Sharing the field among bonds: the XYZ model in a field on an infinite decorated chain of three sites per cell

Each site has a spin ½ with Pauli matrices X, Y, Z, and a string is a product of these. H is the sum of h over all shifts of the site numbers by multiples of 3. Enclose the ground-state energy per cell, e₀, for
  (a) h = −2X₁X₂ − 2Y₁Y₂ + 2Z₁Z₂ − 5X₁X₃ + Y₁Y₃ − Z₁Z₃ − 5X₁X₅ − 2Y₁Y₅ − Z₁Z₅ − 5X₂X₆ + Y₂Y₆ + 2Z₂Z₆ − 8Z₁ − 8Z₂ − Z₃
  (b) h = −4X₁X₂ − Y₁Y₂ − 3X₁X₃ − Z₁Z₃ − 5X₁X₅ − Z₁Z₅ − 3X₂X₆ − 3Z₁ − 3Z₂ − 2Z₃
  (c) h = −3X₁X₂ − Y₁Y₂ − Z₁Z₂ − 3X₁X₃ + Y₁Y₃ + 2Z₁Z₃ − 2X₁X₅ + Y₁Y₅ + Z₁Z₅ − 5X₂X₆ − Y₂Y₆ + Z₂Z₆ − 2Z₁ − 8Z₂ − 8Z₃

Bounds are rounded outwards (lower ones down, upper ones up). Percentages come from the rounded numbers as printed.

(a) Giving each term its own lowest eigenvalue, e₀ ≥ −46. On one bond, ZZ = q = ±1 is conserved, so YY = −qXX and the second Z is q times the first. That leaves two anticommuting strings, so xXX + yYY + zZZ with fields −b and −b′ has the lowest level qz − √((x − qy)² + (b + qb′)²), listed below for q = 1 and then −1. Each site's field may be divided among its bonds so as to raise the total. Split h, up to shifts, into the left sides of
  −2X₁X₂ − 2Y₁Y₂ + 2Z₁Z₂ − 4Z₁ − 4Z₂ ≥ min(2 − √(0² + 8²), −2 − √(4² + 0²)) = −6
  −5X₁X₃ + Y₁Y₃ − Z₁Z₃ − 2Z₁ + (3/2)Z₃ ≥ min(−1 − √(6² + (1/2)²), 1 − √(4² + (7/2)²)) = −1 − √145/2
  −5X₁X₅ − 2Y₁Y₅ − Z₁Z₅ − 2Z₁ − 2Z₅ ≥ min(−1 − √(3² + 4²), 1 − √(7² + 0²)) = −6
  −5X₂X₆ + Y₂Y₆ + 2Z₂Z₆ − 2Z₂ − (5/2)Z₆ ≥ min(2 − √(6² + (9/2)²), −2 − √(4² + (1/2)²)) = −2 − √65/2
So e₀ ≥ −15 − √65/2 − √145/2 ≥ −25.0520.

For an upper bound, take the state (unnormalized, with Z = 1 on ↑), repeated every three sites:
  7|↑↑↑⟩ + 6|↑↑↓⟩ + 3|↑↓↑⟩ + 4|↑↓↓⟩ + 4|↓↑↑⟩ + 3|↓↑↓⟩ + 2|↓↓↑⟩ + 2|↓↓↓⟩ on sites 2, 4 and 6, with ⟨X₂⟩ = ⟨X₄X₆⟩ = 120/143, ⟨Y₂⟩ = ⟨Y₄⟩ = 0, ⟨Z₂⟩ = ⟨Z₄⟩ = 7/13, ⟨X₄⟩ = ⟨X₂X₆⟩ = 118/143, ⟨Z₆⟩ = 1/11, ⟨Y₂Y₆⟩ = 10/143, ⟨Z₂Z₆⟩ = −1/143, ⟨Y₄Y₆⟩ = −24/143, ⟨Z₄Z₆⟩ = 27/143
A term's mean is the product of its parts' means in the blocks. This gives ⟨h⟩ = −2·(118/143)·(120/143) + 2·(7/13)·(7/13) − 5·(120/143) − 24/143 − 27/143 − 5·(118/143)·(120/143) − (7/13)·(7/13) − 5·(118/143) + 10/143 + 2·(−1/143) − 8·(7/13) − 8·(7/13) − 1/11 ≤ −21.8859.

Hence −25.0520 ≤ e₀ ≤ −21.8859, a gap of 14% of the trial energy's depth below the spectrum's mean (at 0). A ring of 12 sites gives −22.091 (uncertified).

(b) Term by term, e₀ ≥ −26. Split h, up to shifts, into the left sides of
  −4X₁X₂ − Y₁Y₂ − 2Z₁ − 2Z₂ ≥ min(−√(3² + 4²), −√(5² + 0²)) = −5
  −3X₁X₃ − Z₁Z₃ + (1/2)Z₁ − (3/2)Z₃ ≥ min(−1 − √(3² + 1²), 1 − √(3² + 2²)) = −1 − √10
  −5X₁X₅ − Z₁Z₅ − (3/2)Z₁ − (1/2)Z₅ ≥ min(−1 − √(5² + 2²), 1 − √(5² + 1²)) = −1 − √29
  −3X₂X₆ − (1/2)Z₂ − (1/2)Z₆ ≥ min(−√(3² + 1²), −√(3² + 0²)) = −√10
So e₀ ≥ −7 − 2√10 − √29 ≥ −18.7098.

For an upper bound, take these blocks side by side, repeated every three sites:
  7|↑↑⟩ + 5|↑↓⟩ + 5|↓↑⟩ + 4|↓↓⟩ on sites 1 and 5, with ⟨X₁⟩ = ⟨X₅⟩ = 22/23, ⟨Y₁⟩ = ⟨Y₅⟩ = 0, ⟨Z₁⟩ = ⟨Z₅⟩ = 33/115, ⟨X₁X₅⟩ = 106/115, ⟨Z₁Z₅⟩ = 3/23
  3|↑⟩ + 2|↓⟩ on site 3, with ⟨X₃⟩ = 12/13, ⟨Z₃⟩ = 5/13
This gives ⟨h⟩ = −4·(22/23)·(22/23) − 3·(22/23)·(12/13) − (33/115)·(5/13) − 5·(106/115) − 3/23 − 3·(22/23)·(12/13) − 3·(33/115) − 3·(33/115) − 2·(5/13) ≤ −16.2978.

Hence −18.7098 ≤ e₀ ≤ −16.2978, a gap of 15% of the trial energy's depth below the spectrum's mean (at 0). A ring of 12 sites gives −16.396.

(c) Term by term, e₀ ≥ −40. Split h, up to shifts, into the left sides of
  −3X₁X₂ − Y₁Y₂ − Z₁Z₂ + (1/2)Z₁ − 3Z₂ ≥ min(−1 − √(2² + (5/2)²), 1 − √(4² + (7/2)²)) = 1 − √113/2
  −3X₁X₃ + Y₁Y₃ + 2Z₁Z₃ − 2Z₁ − 4Z₃ ≥ min(2 − √(4² + 6²), −2 − √(2² + 2²)) = 2 − 2√13
  −2X₁X₅ + Y₁Y₅ + Z₁Z₅ − (1/2)Z₁ − 2Z₅ ≥ min(1 − √(3² + (5/2)²), −1 − √(1² + (3/2)²)) = 1 − √61/2
  −5X₂X₆ − Y₂Y₆ + Z₂Z₆ − 3Z₂ − 4Z₆ ≥ min(1 − √(4² + 7²), −1 − √(6² + 1²)) = −1 − √37
So e₀ ≥ 3 − 2√13 − √37 − √61/2 − √113/2 ≥ −19.5141.

For an upper bound, take these blocks side by side, repeated every three sites:
  |↑⟩ − |↓⟩ on site 1, with ⟨X₁⟩ = −1, ⟨Y₁⟩ = ⟨Z₁⟩ = 0
  5|↑↑⟩ − 2|↑↓⟩ − 2|↓↑⟩ + |↓↓⟩ on sites 2 and 6, with ⟨X₂⟩ = ⟨X₆⟩ = −12/17, ⟨Y₂⟩ = ⟨Y₆⟩ = 0, ⟨Z₂⟩ = ⟨Z₆⟩ = 12/17, ⟨X₂X₆⟩ = ⟨Z₂Z₆⟩ = 9/17, ⟨Y₂Y₆⟩ = −1/17
This gives ⟨h⟩ = −3·(−1)·(−12/17) − 3·(−1)·(−12/17) − 2·(−1)·(−12/17) − 5·(9/17) + 1/17 + 9/17 − 8·(12/17) − 8·(12/17) = −19.

Hence −19.5141 ≤ e₀ ≤ −19, a gap of 2.7% of the trial energy's depth below the spectrum's mean (at 0). A ring of 12 sites gives −19.070.